Casimir bounds for Fe₆ as a 6-site fragment of the triangular lattice

All 6 sites are Fe³⁺ (s = 5/2). H = Σ J Sᵢ·Sⱼ over 8 bonds (model values, cm⁻¹):
J = 30 on 1–2, 4–5, 5–6
J = 20 on 1–3, 2–3, 3–4, 3–5, 4–6
Bound E₀, the lowest of its 46,656 energies, by splitting H into solvable pieces.

Bounds are rounded outwards (lower ones down, upper ones up). Gaps, the slack and its shares come from the printed numbers.

If H is a sum of pieces, E₀ is at least the sum of their lowest eigenvalues. S(A) sums the spins on the sites A, so S(A)² = Σ s(s+1) + 2Σ Sᵢ·Sⱼ. Two such spins of sizes a and b, coupled to c (written a ⊗ b → c), have S(A)·S(B) = [c(c+1) − a(a+1) − b(b+1)]/2. Images are under (1 2).

Minimizing each bond, E₀ ≥ −3×30×(5/2)×(5/2 + 1) − 5×20×(5/2)×(5/2 + 1) = −1662.5. That would need S₃·S(1,2,4,5) = −4×8.75 = −35, below its minimum −27.5.

A star is a site with some of its neighbours. A linear program shares the couplings among stars:
  10 S₄·S(3,5,6) ≥ −10×(5/2)×(15/2 + 1) = −212.5
  20 S₅·S(3,4,6) ≥ −20×(5/2)×(15/2 + 1) = −425
  15 S₁·S(2,3) ≥ −15×(5/2)×(5 + 1) = −225; likewise S₂·S(1,3)
  5 S₃·S(1,4) ≥ −5×(5/2)×(5 + 1) = −75; likewise S₃·S(2,4)
  10 S₆·S(4,5) ≥ −10×(5/2)×(5 + 1) = −150
Pairs in several pieces get their full J: 2×15 = 30 on 1–2; 15 + 5 = 20 on 1–3; 10 + 2×5 = 20 on 3–4; 20 + 10 = 30 on 4–5, 5–6; 2×10 = 20 on 4–6 (and pairs equivalent by symmetry). So E₀ ≥ −212.5 − 425 − 2×225 − 2×75 − 150 = −1387.5. No weights do better: ⟨Sᵢ·Sⱼ⟩ = −8.75 on 1–2, 3–4, 5–6; −6.25 on 1–3, 2–3, 3–5, 4–5, 4–6 obeys all such inequalities at this energy. But it makes S(1,2,3)² = 26.25 + 2×(−8.75 − 2×6.25) = −16.25, below its minimum 0.75.

Adding triangles:
  10 S(1,2,3)² ≥ 10×(1/2)×(3/2) = 7.5
  5 S(3,4,5)² ≥ 5×(1/2)×(3/2) = 3.75
  10 S(4,5,6)² ≥ 10×(1/2)×(3/2) = 7.5
  10 S₅·S(3,6) ≥ −10×(5/2)×(5 + 1) = −150
  10 S₁·S₂ ≥ −10×(5/2)×(5/2 + 1) = −87.5
  10 S₃·S₄ ≥ −10×(5/2)×(5/2 + 1) = −87.5
Pairs in several pieces get their full J: 20 + 10 = 30 on 1–2, 4–5, 5–6; 2×10 = 20 on 3–4, 3–5. Subtract the squares' s(s+1) terms, 75×8.75 = 656.25. So E₀ ≥ 7.5 + 3.75 + 7.5 − 150 − 87.5 − 87.5 − 656.25 = −962.5. Bicliques such as S(3,6)·S(4,5) gain nothing.

S(A)², S(B)² and S(A)·S(B) commute, so mixed pieces are solvable too, bonded or not:
  12.8 S₃·S(1,2,4,5) + 2.7 S(1,2,4,5)² is least at 5/2 ⊗ 5 → 5/2: 12.8×(−15) + 2.7×30 = −111
  −5.4 S(1,2)·S(4,5) + 6 S(1,2)² + 0.6 S(4,5)² is least at 2 ⊗ 5 → 7: −5.4×10 + 6×6 + 0.6×30 = 0
  7.2 S(3,6)·S(4,5) + 5.3 S(4,5)² is least at 5 ⊗ 4 → 1: 7.2×(−24) + 5.3×20 = −66.8
  7.2 S₃·S(1,2) + 6.3 S(1,2)² is least at 5/2 ⊗ 2 → 1/2: 7.2×(−7) + 6.3×6 = −12.6
  12.8 S₄·S(5,6) + 11.4 S(5,6)² is least at 5/2 ⊗ 1 → 3/2: 12.8×(−3.5) + 11.4×2 = −22
Pairs in several pieces get their full J: 12.6 + 12 + 5.4 = 30 on 1–2; 12.8 + 7.2 = 20 on 1–3, 3–4, 3–5, 4–6; 5.4 − 5.4 = 0 on 1–4, 1–5; 12.8 + 10.6 + 5.4 + 1.2 = 30 on 4–5; 22.8 + 7.2 = 30 on 5–6. Subtract the squares' s(s+1) terms, 70×8.75 = 612.5. So E₀ ≥ −111 − 66.8 − 12.6 − 22 − 612.5 = −824.9.

Any state's mean energy bounds E₀ from above. A collinear state with 2, 4, 5 down frustrates 1–3, 4–5 and gives −2×187.5 − 4×125 + 125 + 187.5 = −562.5. In a coupled state Sᵢ acts as gᵢS(A) (projection theorem), with g = 1 at first. Joining A to B adds the energy K times the product S(A)·S(B), where K = Σ J gᵢgⱼ over the bonds between them:
  Align S(3,6) to 5: g = 1/2.
  S₄ with S₅, 5/2 ⊗ 5/2 → 4: product (20 − 8.75 − 8.75)/2 = 1.25, K = 30, energy 37.5; g scales by 1/2 and 1/2.
  S₁ with S₂, 5/2 ⊗ 5/2 → 1: product (2 − 8.75 − 8.75)/2 = −7.75, K = 30, energy −232.5; g scales by 1/2 and 1/2.
  S(1,2) with S(4,5), 1 ⊗ 4 → 5: product (30 − 2 − 20)/2 = 4, K = 0, energy 0; g scales by (2 + 4)/30 = 1/5 and 4/5.
  S(1,2,4,5) with S(3,6), 5 ⊗ 5 → 0: product (0 − 30 − 30)/2 = −30, K = 2×20×(1/10)×(1/2) + 3×20×(2/5)×(1/2) + 30×(2/5)×(1/2) = 20, energy −600.
So E₀ ≤ 37.5 − 232.5 − 600 = −795, with S = 0.

method | certified E₀ | relative gap to −803.34
8 bonds | ≥ −1662.50 | 107%
+ 22 stars | ≥ −1387.50 | 73%
+ 3 triangles | ≥ −962.50 | 20%
+ 1 biclique | ≥ −962.50 | 20%
5 pieces as above | ≥ −824.90 | 2.7%
best mixed pieces found (<0.1 s) | ≥ −824.51 | 2.6%
SDP, ⟨O†O⟩ ≥ 0 for O linear in the spins (11 moments, <0.1 s) | ≥ −884.00 | 10%
SDP, O quadratic (87 moments, <0.1 s) | ≥ −808.33 | 0.62%
collinear | ≤ −562.50 | 30%
coupled | ≤ −795.00 | 1.0%
diagonalization (blocks ≤ 609, 0.5 s) | −803.35 to −803.34 | 0

Uncertified ⟨Sᵢ·Sⱼ⟩, averaged over images, in the ground state (coupled state in brackets): −7.75 (−7.75) on 1–2, −1.64 (−1.50) on 1–3, −6.43 (−6.00) on 3–4, −4.95 (−6.00) on 3–5, 1.10 (1.25) on 4–5, −5.33 (−6.00) on 4–6, −6.80 (−6.00) on 5–6. The last split's slack, −803.34 + 824.9 = 21.56, divides among its pieces by how far their means in that state (from unrounded correlations) exceed their minima:
piece | mean | minimum | share with images
12.8 S₄·S(5,6) + 11.4 S(5,6)² | −9.65 | −22 | 57%
−5.4 S(1,2)·S(4,5) + 6 S(1,2)² + 0.6 S(4,5)² | 3.2 | 0 | 15%
12.8 S₃·S(1,2,4,5) + 2.7 S(1,2,4,5)² | −108.5 | −111 | 12%
7.2 S(3,6)·S(4,5) + 5.3 S(4,5)² | −64.9 | −66.8 | 9%
7.2 S₃·S(1,2) + 6.3 S(1,2)² | −11.0 | −12.6 | 7%

Diagonalization finds S = 0 for the ground state. It puts other total spins, led by 1, above −796.03, so at least 7.31 cm⁻¹ higher.